A ladder of bounds on the lowest ¹A′, ³A′ and ³A″ levels of LiHe₂⁵⁺ (isosceles triangle with apex angle 120°, R = 2 bohr)

Two electrons move in the continuum around fixed nuclei: Li and He(2) are each a distance R from He(1), at an angle of 120°, where R = 2. In atomic units Ĥ = h₁ + h₂ + 1/r₁₂, with h = −∇²/2 − 3/r_Li − 2/r_He(1) − 2/r_He(2). Energies omit the nuclear repulsion, 4/2 + 6/2 + 6/3.464 ≈ 6.732. The point group is Cs, with Li at (1.51, 0, 0), He(1) at (−0.38, −0.65, 0) and He(2) at (−1.89, 0.65, 0). In each of the sectors ¹A′ (totally symmetric), ³A′ and ³A″ (transforming like z), the levels are E₀ ≤ E₁ ≤ …, with each multiplet counted once. Enclose E₀.

Bounds are rounded outwards (lower ones and ρ down, upper ones up). Percentage gaps come from the printed numbers.

The simplest bound unites the centres. With the hydrogen-like g_A = −∇²/2 − 7/r_A, h = (3/7)g_Li + (2/7)g_He(1) + (2/7)g_He(2), so dropping the repulsion and filling each g's shells gives at least −49 for singlets (1s²) and −30.625 for triplets (1s 2s). The states of h below −1.49 are counted by the eigenvalues above 1 of its Birman–Schwinger kernel. Expanding that in 1518 Sturmians, with a bound on the rest, shows that eigenvalue number 18 is at most 0.979, so there are only 17: 12×a′ + 5×a″. Gaussian orbitals |i⟩ approximate those, and 7×a′ + 3×a″ more allow for correlation. Bounds on their residuals prove h ≥ Σ eᵢ|i⟩⟨i| − 1.49(1 − P), where P projects on all 27. These are the main ones used below, with their radius about the centre of charge, their mean inverse distance from each kind of centre (which shows where they sit) and their e:

orbital | √⟨r²⟩ | ⟨1/r_Li⟩ | ⟨1/r_He(1)⟩ | ⟨1/r_He(2)⟩ | e
1a′ | 1.58 | 2.97 | 0.52 | 0.29 | −6.100
2a′ | 1.14 | 0.55 | 1.90 | 0.60 | −4.533
3a′ | 2.00 | 0.33 | 0.68 | 1.90 | −3.837
4a′ | 1.60 | 0.72 | 0.70 | 0.45 | −2.802
1a″ | 1.8 | 0.67 | 0.62 | 0.38 | −2.746
5a′ | 1.8 | 0.80 | 0.75 | 0.43 | −2.623
2a″ | 2.2 | 0.56 | 0.54 | 0.49 | −2.251
3a″ | 2.4 | 0.41 | 0.51 | 0.43 | −1.875
4a″ | 2.9 | 0.42 | 0.43 | 0.42 | −1.643

¹A′ has 19·20/2 (a′⊗a′) + 8·9/2 (a″⊗a″) = 226 configurations. ³A′ has 19·18/2 (a′⊗a′) + 8·7/2 (a″⊗a″) = 199 configurations. ³A″ has 19·8 (a′⊗a″) = 152 configurations. Without repulsion a configuration has its bare energy, the sum of its e. A state with an electron outside P is only known to lie above −6.100 − 1.49 = −7.590, a ceiling on every bound from these orbitals. Bazley's projection restores part of the repulsion: by Cauchy–Schwarz, 1/r₁₂ is at least the operator that is (Q r₁₂ Q)⁻¹ on a set Q of configurations and 0 elsewhere, so that replacement lowers every level.

Alone in Q, a configuration is lifted by 1/⟨r₁₂⟩, which is less than its true ⟨1/r₁₂⟩, while the others stay at their bare energies. The lowest few are:

sector | configuration | bare | ⟨r₁₂⟩ | bare + 1/⟨r₁₂⟩ | ⟨1/r₁₂⟩
¹A′ | (1a′)² | −6.100 − 6.100 = −12.200 | 0.7431 | −10.85 | 1.85
¹A′ | 1a′ 2a′ | −6.100 − 4.533 = −10.633 | 2.113 | −10.16 | 0.562
¹A′ | 1a′ 3a′ | −6.100 − 3.837 = −9.937 | 3.268 | −9.63 | 0.339
¹A′ | (2a′)² | −4.533 − 4.533 = −9.066 | 1.197 | −8.23 | 1.17
³A′ | 1a′ 2a′ | −6.100 − 4.533 = −10.633 | 2.158 | −10.17 | 0.510
³A′ | 1a′ 3a′ | −6.100 − 3.837 = −9.937 | 3.274 | −9.63 | 0.331
³A′ | 1a′ 4a′ | −6.100 − 2.802 = −8.902 | 1.929 | −8.38 | 0.630
³A′ | 1a′ 5a′ | −6.100 − 2.623 = −8.723 | 1.847 | −8.18 | 0.677
³A″ | 1a′ 1a″ | −6.100 − 2.746 = −8.846 | 1.933 | −8.33 | 0.623
³A″ | 1a′ 2a″ | −6.100 − 2.251 = −8.351 | 2.527 | −7.96 | 0.515
³A″ | 1a′ 3a″ | −6.100 − 1.875 = −7.975 | 2.837 | −7.62 | 0.408
³A″ | 1a′ 4a″ | −6.100 − 1.643 = −7.743 | 3.065 | −7.42 | 0.411

With Q made of all configurations of the lowest orbitals (11 s in all), each sector's first two levels are bounded as follows:

orbitals | size of Q in ¹A′ | E₀ ≥ | E₁ ≥ | size of Q in ³A′ | E₀ ≥ | E₁ ≥ | size of Q in ³A″ | E₀ ≥ | E₁ ≥
1 | 1 | −10.855 | −10.633 | 0 | −10.633 | −9.937 | 0 | −8.846 | −8.351
2 | 3 | −10.848 | −10.138 | 1 | −10.170 | −9.937 | 0 | −8.846 | −8.351
3 | 6 | −10.847 | −10.132 | 3 | −10.166 | −9.620 | 0 | −8.846 | −8.351
4 | 10 | −10.841 | −10.125 | 6 | −10.162 | −9.619 | 0 | −8.846 | −8.351
6 | 16 | −10.831 | −10.116 | 10 | −10.157 | −9.615 | 5 | −8.351 | −8.329
9 | 31 | −10.810 | −10.114 | 22 | −10.153 | −9.612 | 14 | −8.326 | −7.975
13 | 61 | −10.799 | −10.110 | 48 | −10.151 | −9.609 | 30 | −8.325 | −7.893
17 | 93 | −10.796 | −10.109 | 76 | −10.151 | −9.609 | 60 | −8.318 | −7.883
22 | 157 | −10.771 | −10.102 | 135 | −10.146 | −9.607 | 96 | −8.315 | −7.873
27 | 226 | −10.679 | −10.087 | 199 | −10.143 | −9.605 | 152 | −8.307 | −7.860

For a normalized ψ of K symmetrized correlated Gaussians, λ = ⟨Ĥ⟩ is an upper bound and r = (Ĥ − λ)ψ is the residual. If λ < ρ ≤ E₁, then (Ĥ − E₀)(Ĥ − ρ) ≥ 0, which gives Temple's E₀ ≥ λ − ‖r‖²/(ρ − λ). Even with half its kinetic energy, h is certified to stay above −12.9. So with T the electrons' kinetic energy and any s > 0, Ĥ + c ≥ (T + s)/2 for c = 25.8 + s/2. Dividing the product by Ĥ + c discounts the residual's short wavelengths, and gives the weighted bound E₀ ≥ λ − μ(ρ + c)/(ρ − λ) for a certified μ ≥ 2⟨r|(T + s)⁻¹|r⟩. Both norms are rounded up far enough to cover the rounding of λ.

¹A′ has ρ = −10.087, s = 5 and c = 28.3:

K | λ | ‖r‖² | μ | Temple's bound | weighted bound | seconds
4 | −10.432 | 23.3 | 0.123 | −78.0 | −16.926 | 0.1
8 | −10.494 | 15.5 | 0.0679 | −48.6 | −13.533 | 0.2
16 | −10.529 | 11.0 | 0.0163 | −35.5 | −11.201 | 0.5
32 | −10.537 | 5.28 | 0.00373 | −22.3 | −10.688 | 1
64 | −10.5392 | 2.09 | 0.000449 | −15.17 | −10.5573 | 2.4
128 | −10.53944 | 0.864 | 4.09×10⁻⁵ | −12.45 | −10.54109 | 8.0
256 | −10.539454 | 0.427 | 5.17×10⁻⁶ | −11.484 | −10.539663 | 30

In the last row ρ − λ = 0.452454, so the weighted bound subtracts 5.17×10⁻⁶·18.213/0.452454 ≤ 0.000209.

³A′ has ρ = −9.605, s = 5 and c = 28.3:

K | λ | ‖r‖² | μ | Temple's bound | weighted bound | seconds
4 | −9.973 | 21.1 | 0.194 | −67.4 | −19.829 | 0.09
8 | −10.072 | 15.6 | 0.0798 | −43.5 | −13.267 | 0.2
16 | −10.115 | 9.66 | 0.0249 | −29.1 | −11.028 | 0.4
32 | −10.126 | 4.43 | 0.00465 | −18.63 | −10.293 | 0.9
64 | −10.1288 | 2.16 | 0.000602 | −14.26 | −10.1503 | 2.6
128 | −10.12904 | 0.945 | 6.13×10⁻⁵ | −11.94 | −10.13123 | 8.2
256 | −10.129062 | 0.353 | 7.48×10⁻⁶ | −10.803 | −10.129329 | 30

In the last row ρ − λ = 0.524062, so the weighted bound subtracts 7.48×10⁻⁶·18.695/0.524062 ≤ 0.000267.

³A″ has ρ = −7.86, s = 10 and c = 30.8:

K | λ | ‖r‖² | μ | Temple's bound | weighted bound | seconds
4 | −8.196 | 16.5 | 0.0864 | −57.4 | −14.095 | 0.1
8 | −8.258 | 12.2 | 0.0450 | −39.0 | −10.852 | 0.3
16 | −8.283 | 6.66 | 0.0122 | −24.1 | −8.945 | 0.7
32 | −8.290 | 3.18 | 0.00246 | −15.69 | −8.422 | 1.7
64 | −8.2916 | 1.66 | 0.000527 | −12.14 | −8.3197 | 4.4
128 | −8.29190 | 0.638 | 0.000108 | −9.77 | −8.29764 | 13
256 | −8.29194 | 0.580 | 2.99×10⁻⁵ | −9.64 | −8.29353 | 50

In the last row ρ − λ = 0.43194, so the weighted bound subtracts 2.99×10⁻⁵·22.94/0.43194 ≤ 0.00159.

Here are the lower bounds together. In brackets is each one's gap to the best upper bound, relative to the ionization energy (the ion's ground energy, from a separate trial function, less this level's upper bound: −6.093 + 10.539 = 4.446 for ¹A′, −6.093 + 10.129 = 4.036 for ³A′, −6.093 + 8.291 = 2.198 for ³A″).

method | ¹A′ | ³A′ | ³A″
united centres | −49 (865%) | −30.625 (508%) | −30.625 (1016%)
bare | −12.200 (37%) | −10.633 (12%) | −8.846 (25%)
Bazley, one configuration | −10.855 (7.1%) | −10.170 (1.0%) | −8.351 (2.7%)
Bazley, 27 orbitals | −10.679 (3.1%) | −10.143 (0.35%) | −8.307 (0.69%)
Temple | −11.484 (21%) | −10.803 (17%) | −9.64 (61%)
weighted | −10.539663 (0.0047%) | −10.129329 (0.0066%) | −8.29353 (0.072%)
E₀ ∈ | [−10.539663, −10.539454] | [−10.129329, −10.129062] | [−8.29353, −8.29194]

³A′ − ¹A′ is in [0.410125, 0.410601], and the first row whose bound on ³A′ proves that order is "Bazley, one configuration". ³A″ − ¹A′ is in [2.245924, 2.247723], and the first row whose bound on ³A″ proves that order is "bare". Adding at least 6.732 for the centres puts ¹A′ above −3.808, at least 3.414 above separated ground-state Li⁺ + He²⁺ + He²⁺ (at most −(3 − 5/16)² ≤ −7.222, by a screened 1s² trial function). Adding at least 6.732 for the centres puts ³A′ above −3.398, at least 3.102 above separated ground-state Li²⁺ + He⁺ + He²⁺ (−9/2 − 2 = −6.5). The lowest triplet is ³A′, as the same methods give ³A″ ≥ −8.29353. The last trial functions have these means, which are not bounds (Σ runs over the electrons, and equivalent centres are averaged):

state | kinetic energy | r₁₂ | 1/r₁₂ | Σ1/r_Li | Σ1/r_He(1) | Σ1/r_He(2)
¹A′ | 6.821 | 1.07 | 1.364 | 4.976 | 1.269 | 0.630
³A′ | 6.447 | 2.31 | 0.477 | 3.482 | 2.304 | 0.999
³A″ | 5.438 | 2.43 | 0.479 | 3.458 | 1.168 | 0.750